Moment hierarchy for the spin-1/2 anisotropic XY model on the bond-decorated hexagonal close-packed lattice, J = (1, 1), η = 0.25

Spins 1/2 with Pauli matrices X, Y, Z sit on the infinite hexagonal close-packed lattice with an extra site on every bond. Its 3D cell has 14 sites (A1, A2, B1 to B6, C1 to C6), and B3(0,1,0) is B3 shifted by (0,1,0) cells. Each cell's 24 bonds form two symmetry classes:
class 1, J₁ = 1: A1–B3, A1–B3(0,1,0), A1–B4, A1–B4(1,1,0), A1–B6, A1–B6(−1,0,0), A2–B1, A2–B1(−1,0,0), A2–B2, A2–B2(1,1,0), A2–B5, A2–B5(0,−1,0) (making sheets)
class 2, J₂ = 1: A1–C1, A1–C2, A1–C3, A1–C4, A1–C5, A1–C6(−1,0,0), A2–C1(0,−1,1), A2–C2, A2–C3(1,0,1), A2–C4(0,−1,0), A2–C5(0,0,1), A2–C6 (making a connected net)
H = Σ J (XᵢXⱼ + η YᵢYⱼ) counts each bond once, with η = 0.25. Bound the ground-state energy per site, e.

Bounds and proved ranges are rounded outwards (lower ends down, upper ends up). Gaps and percentages come from the printed numbers.

Let x₁, x₂ be the means of ⟨XX⟩ over each class and y₁, y₂ those of ⟨YY⟩ over each class. Then e = (6/7)x₁ + (6/7)x₂ + (3/14)y₁ + (3/14)y₂. Squares give a first bound. Products are symmetrized, so that anticommuting strings cancel, and a string outside H is bounded by ±1.
Call A1 site 0 and B3, B4, B6, B3(0,1,0), B6(−1,0,0), B4(1,1,0), C1, C2, C3, C4, C5, C6(−1,0,0) sites 1 to 12, with T₁ = X₀X₁+X₀X₂+X₀X₃+X₀X₄+X₀X₅+X₀X₆, T₂ = X₀X₇+X₀X₈+X₀X₉+X₀X₁₀+X₀X₁₁+X₀X₁₂, T₃ = Y₀Y₁+Y₀Y₂+Y₀Y₃+Y₀Y₄+Y₀Y₅+Y₀Y₆ and T₄ = Y₀Y₇+Y₀Y₈+Y₀Y₉+Y₀Y₁₀+Y₀Y₁₁+Y₀Y₁₂. For V = 12.4 + T₁ + T₂ + 0.3 T₃ + 0.3 T₄,
  0 ≤ V² = 153.76 + 24.8 T₁ + 24.8 T₂ + 7.44 T₃ + 7.44 T₄ + T₁² + 2T₁T₂ + 0.6 T₁T₃ + 0.6 T₁T₄ + T₂² + 0.6 T₂T₃ + 0.6 T₂T₄ + 0.09 T₃² + 0.18 T₃T₄ + 0.09 T₄².
On average T₁ = 6x₁, T₂ = 6x₂, T₃ = 6y₁, T₄ = 6y₂, T₁² ≤ 36, T₁T₂ ≤ 36, T₁T₃ ≤ 6, T₁T₄ = 0, T₂² ≤ 36, T₂T₃ = 0, T₂T₄ ≤ 6, T₃² ≤ 36, T₃T₄ ≤ 36 and T₄² ≤ 36, so 148.8 x₁ + 148.8 x₂ + 44.64 y₁ + 44.64 y₂ ≥ −317.92.
Multiplying by 0.0048 gives e ≥ −1.52602 + R, with the remainder R = 0.14291 x₁ + 0.14291 x₂ + 0.00002 y₁ + 0.00002 y₂ (rounded away from zero). Since x₁ ≥ −1, x₂ ≥ −1, y₁ ≥ −1 and y₂ ≥ −1, R ≥ −0.28586. So e ≥ −1.8119.

Any state bounds e from above. These repeat a unit along the given cell vectors, perhaps with commuting or disjoint gates on top, so that interval arithmetic can evaluate them on the infinite lattice.
optimized unit | repeated by | e ≤
14 unentangled spins | (1,0,0) (0,1,0) (0,0,1) | −1.7142
14 spins with 24 commuting gates exp(−iθSᶻSᶻ), one a bond, in local axes | (1,0,0) (0,1,0) (0,0,1) | −1.7187
one 15-site and one 13-site cluster | (1,2,0) (1,1,−1) (1,0,0) | −1.7167
one 14-site cluster joined by two 4-site gates | (1,0,0) (0,1,0) (0,0,1) | −1.7178

The matrix ⟨P†Q⟩ over any list of operators is positive semidefinite in every state. A ground state averaged over symmetries keeps its energy, so entries can be equated under translations and 24 point operations, and many vanish or coincide by spin symmetries and time reversal. Optimizing over the remaining entries, or moments, is a semidefinite program, whose dual certificate is verified in interval arithmetic. Lists are centred on A1, B1 and C1, with 1 included, and reach is the sum of an operator's sites' distances from the centre, in bonds. For example, with A1, B3, C1, B4 as sites 0 to 3, the matrix's real part includes
P \ Q | X₀ | X₁ | X₂ | iZ₀Y₂ | iZ₀Y₃
X₀ | 1 | x₁ | x₂ | y₂ | y₁
X₁ | x₁ | 1 | ⟨X₁X₂⟩ | 0 | 0
X₂ | x₂ | ⟨X₁X₂⟩ | 1 | −⟨Z₀Z₂⟩ | 0
iZ₀Y₂ | y₂ | 0 | −⟨Z₀Z₂⟩ | 1 | ⟨Y₂Y₃⟩
iZ₀Y₃ | y₁ | 0 | 0 | ⟨Y₂Y₃⟩ | 1

rung | operators added (how many at each centre) | moments | e ≥ | relative gap to −1.7187 | uncertified x₁, x₂, y₁, y₂ | seconds
1 | X, Y, Z to reach 1 (39+9+9); H's own bond strings to reach 1 (24+4+4) | 42 | −1.7671 | 2.8% | −0.97, −0.97, −0.24, −0.24 | <0.1
2 | X, Y, Z to reach 3 (399+129+129); H's own bond strings to reach 3 (48+48+48) | 1162 | −1.7671 | 2.8% | −0.97, −0.97, −0.24, −0.24 | 1
3 | other Pauli strings on bonds to reach 1 (84+14+14) | 1218 | −1.7190 | 0.017% | −1.00, −1.00, −0.02, −0.02 | 2
4 | X, Y, Z to reach 4 (531+591+591) | 2202 | −1.7189 | 0.012% | −1.00, −1.00, −0.02, −0.02 | 12

Starting from rung 3's −1.7190, each group of operators is either dropped or extended by one shell, and the extensions' gains were used to choose rung 4:
operators | e ≥ if dropped | next reach (how many) | moments | e ≥ if extended
X, Y, Z | −1.7193 | 4 (531+591+591) | 2202 | −1.7189
H's own bond strings | −1.7190 | 5 (312+92+92) | 2759 | −1.7190
other Pauli strings on bonds | −1.7671 | 3 (168+168+168) | 2703 | −1.7189

Rung 4 raises the −1.8119 worked out above to −1.7189, with a separate certificate that isn't printed. So −1.7189 ≤ e ≤ −1.7187. Minimizing and maximizing a mean under rung 3 and e ≤ −1.7187 bounds it too.
symmetry-averaged mean | rung 4, uncertified | best trial state | proved range
x₁ | −0.997 | −0.997 | ≤ −0.995
x₂ | −0.997 | −0.997 | ≤ −0.995
y₁ | −0.022 | −0.021 | not run
y₂ | −0.022 | −0.021 | −0.029 to −0.015
XX on A1–A2 (2 steps) | 0.994 | not run | 0.991 to 0.997
XX on A1–A1(1,0,0) (2 steps) | 0.994 | not run | 0.991 to 0.997
XX on A1–B5 (3 steps) | −0.997 | not run | ≤ −0.994
XX on A1–C6 (3 steps) | −0.997 | not run | not run
XX on A1–A2(1,1,0) (4 steps) | 0.994 | not run | not run

At other values of η, rung 3 and a state with commuting gates, its repeating unit and angles chosen afresh for each row, give these bounds, beside the rung's uncertified means:
η | e ≥ | e ≤ | relative gap | x₁ | x₂ | y₁ | y₂ | XX on A1–A2
−0.35 | −1.7236 | −1.7230 | 0.035% | −0.99 | −0.99 | 0.03 | 0.03 | 0.99
−0.15 | −1.7160 | −1.7158 | 0.012% | −1.00 | −1.00 | 0.01 | 0.01 | 1.00
0.05 | −1.7145 | −1.7144 | 0.0058% | −1.00 | −1.00 | −0.004 | −0.004 | 1.00
0.45 | −1.7300 | −1.7287 | 0.075% | −0.99 | −0.99 | −0.04 | −0.04 | 0.98
0.65 | −1.7496 | −1.7445 | 0.29% | −0.97 | −0.97 | −0.07 | −0.07 | 0.95
1.05 | −1.9043 | −1.8686 | 1.9% | −0.23 | −0.23 | −0.84 | −0.84 | 0.10